Ternary alloy on the simple cubic lattice: how to share the energy among clusters

The infinite simple cubic lattice consists of the integer points (x, y, z), with metric R² = x² + y² + z². Each site holds an atom X, Y or Z. An X or Y has the energy −μ, and a pair of them has V, labelled by its symmetry class and species. Z has no energy.

class | R² | example | pairs per site
1 | 1 | (0,0,0) to (1,0,0) | 3
2 | 2 | (0,0,0) to (1,1,0) | 6

Bound the ground-state energy per site, E₀, for (V₁_XX, V₁_YY, V₁_XY, V₂_XX, V₂_YY, V₂_XY, μ_X, μ_Y) = (4, 1, 3, 2, 2, 2, 21, 7), (4, 3, 3, −1, 2, −1, 4, 8) and (8, 8, −2, 3, −5, 3, 17, 16).

With θ and P the fractions of sites and of ordered pairs that hold those species, the energy per site is E = 3V₁_XX P₁_XX + 3V₁_YY P₁_YY + 6V₁_XY P₁_XY + 6V₂_XX P₂_XX + 6V₂_YY P₂_YY + 12V₂_XY P₂_XY − μ_X θ_X − μ_Y θ_Y. If a cluster's energy ε averages to E over its symmetry images, then E₀ ≥ min ε. Equal shares divide each coefficient by the number of such terms in the cluster. Optimized shares, from a linear program, move weight between terms that are congruent under the lattice's symmetries. Consistent marginals also allow differences of congruent products that are not in H, which average to zero too. Every bound is checked exactly on all states. The clusters need not be nested, and a site's letter also stands for its value.

sites | cluster | terms in θ_X, θ_Y, P₁_XX, P₁_YY, P₁_XY, P₂_XX, P₂_YY, P₂_XY | states up to symmetry
4 | a (0,0,0), b (1,0,0), c (0,1,0), d (1,1,0) | 4, 4, 4, 4, 8, 2, 2, 4 | 21
7 | a (0,0,−1), b (0,−1,0), c (−1,0,0), d (0,0,0), e (1,0,0), f (0,1,0), g (0,0,1) | 7, 7, 6, 6, 12, 12, 12, 24 | 168
8 | a (0,0,0), b (1,0,0), c (0,1,0), d (1,1,0), e (0,0,1), f (1,0,1), g (0,1,1), k (1,1,1) | 8, 8, 12, 12, 24, 12, 12, 24 | 267

The 4-site cluster can be checked by hand. The table below lists its states up to symmetry, with their sums of the terms in θ_X, θ_Y, P₁_XX, P₁_YY, P₁_XY, P₂_XX, P₂_YY, P₂_XY, and their energies.
For (4, 1, 3, 2, 2, 2, 21, 7), equal shares for (θ_X, θ_Y, P₁_XX, P₁_YY, P₁_XY, P₂_XX, P₂_YY, P₂_XY) are (−21/4, −7/4, 3, 3/4, 9/4, 6, 6, 6), which gives ε₁ ≥ −15/2.
For (4, 3, 3, −1, 2, −1, 4, 8), equal shares are (−1, −2, 3, 9/4, 9/4, −3, 6, −3), which gives ε₂ ≥ −6.
For (8, 8, −2, 3, −5, 3, 17, 16), equal shares are (−17/4, −4, 6, 6, −3/2, 9, −15, 9), which gives ε₃ ≥ −121/4.

abcd | sums of its terms | 4ε₁ | 4ε₂ | 4ε₃
ZZZZ | 0, 0, 0, 0, 0, 0, 0, 0 | 0 | 0 | 0
ZZZX | 1, 0, 0, 0, 0, 0, 0, 0 | −21 | −4 | −17
ZZZY | 0, 1, 0, 0, 0, 0, 0, 0 | −7 | −8 | −16
ZZXX | 2, 0, 1, 0, 0, 0, 0, 0 | −30 | 4 | −10
ZZXY | 1, 1, 0, 0, 1, 0, 0, 0 | −19 | −3 | −39
ZZYY | 0, 2, 0, 1, 0, 0, 0, 0 | −11 | −7 | −8
ZXXZ | 2, 0, 0, 0, 0, 1, 0, 0 | −18 | −20 | 2
ZXXX | 3, 0, 2, 0, 0, 1, 0, 0 | −15 | 0 | 33
ZXXY | 2, 1, 0, 0, 2, 1, 0, 0 | −7 | −10 | −26
ZXYZ | 1, 1, 0, 0, 0, 0, 0, 1 | −4 | −24 | 3
ZXYX | 2, 1, 1, 0, 1, 0, 0, 1 | −4 | −7 | 4
ZXYY | 1, 2, 0, 1, 1, 0, 0, 1 | 1 | −14 | 5
ZYYZ | 0, 2, 0, 0, 0, 0, 1, 0 | 10 | 8 | −92
ZYYX | 1, 2, 0, 0, 2, 0, 1, 0 | 7 | 22 | −121
ZYYY | 0, 3, 0, 2, 0, 0, 1, 0 | 9 | 18 | −60
XXXX | 4, 0, 4, 0, 0, 2, 0, 0 | 12 | 8 | 100
XXXY | 3, 1, 2, 0, 2, 1, 0, 1 | 20 | −2 | 41
XXYY | 2, 2, 1, 1, 2, 0, 0, 2 | 25 | −9 | 42
XYYX | 2, 2, 0, 0, 4, 1, 1, 0 | 28 | 24 | −114
XYYY | 1, 3, 0, 2, 2, 0, 1, 1 | 30 | 20 | −53
YYYY | 0, 4, 0, 4, 0, 0, 2, 0 | 32 | 52 | −88

For (4, 1, 3, 2, 2, 2, 21, 7), take species X where y + z ≡ 0 mod 2; otherwise species Z (2-site cell). Its moments (θ_X, θ_Y, P₁_XX, P₁_YY, P₁_XY, P₂_XX, P₂_YY, P₂_XY) are (1/2, 0, 1/6, 0, 0, 1/6, 0, 0), so E₀ ≤ −13/2. The table gives a lowest state of each cluster under equal shares, and its lower bounds. Gaps, in brackets, are relative to the ordering energy (a uniformly random configuration’s energy minus this one’s), −1/3 + 13/2 = 37/6. Consistent marginals gain nothing over optimized shares on these clusters. An entry “same” repeats the bound to its left.

sites | lowest state | equal | optimized
4 | ZZXX | −15/2 (16%) | same
7 | ZXXZXXZ | −8 (24%) | −13/2
8 | ZZXXXXZZ | −13/2 | same

So E₀ = −13/2. On 7 sites equal shares pick ZXXZXXZ, which, averaged over the cluster's symmetries, gives ⟨dˣ⟩ = 0 but ⟨aˣ⟩ = 2/3 (aˣ is 1 if a holds X, and otherwise 0), although these are congruent.

For (4, 3, 3, −1, 2, −1, 4, 8), take species Y at (0,0,0); species X at (1,1,0), (1,0,1), (0,1,1); otherwise species Z, with periods (2,0,0), (0,2,0), (0,0,2) (8-site cell). Its moments are (3/8, 1/8, 0, 0, 0, 1/4, 0, 1/8), so E₀ ≤ −11/2. Gaps, in brackets, are relative to the ordering energy, −1/3 + 11/2 = 31/6. Consistent marginals gain nothing over optimized shares on these clusters.

sites | lowest state | equal | optimized
4 | ZXYZ | −6 (9.7%) | same
7 | XXYZYXX | −74/7 (98%) | −17/3 (3.2%)
8 | ZXXZXZZY | −11/2 | same

So E₀ = −11/2.

For (8, 8, −2, 3, −5, 3, 17, 16), take species Z at (0,0,0); species X at (1,1,0), (1,0,1), (0,1,1); otherwise species Y, with periods (2,0,0), (0,2,0), (0,0,2) (8-site cell). Its moments are (3/8, 1/2, 0, 0, 3/8, 1/4, 1/2, 0), so E₀ ≤ −235/8. Gaps, in brackets, are relative to the ordering energy, −13/3 + 235/8 = 601/24. Consistent marginals gain nothing over optimized shares on these clusters.

sites | lowest state | equal | optimized
4 | ZYYX | −121/4 (3.5%) | same
7 | YYYXYYY | −365/7 (91%) | −89/3 (1.2%)
8 | ZYYXYXXY | −235/8 | same

So E₀ = −235/8. On 7 sites equal shares pick YYYXYYY, which gives ⟨dʸ⟩ = 0 but ⟨aʸ⟩ = 1.

The linear programs for the two largest clusters took 0.07 s on 7 sites and 0.09 s on 8 sites.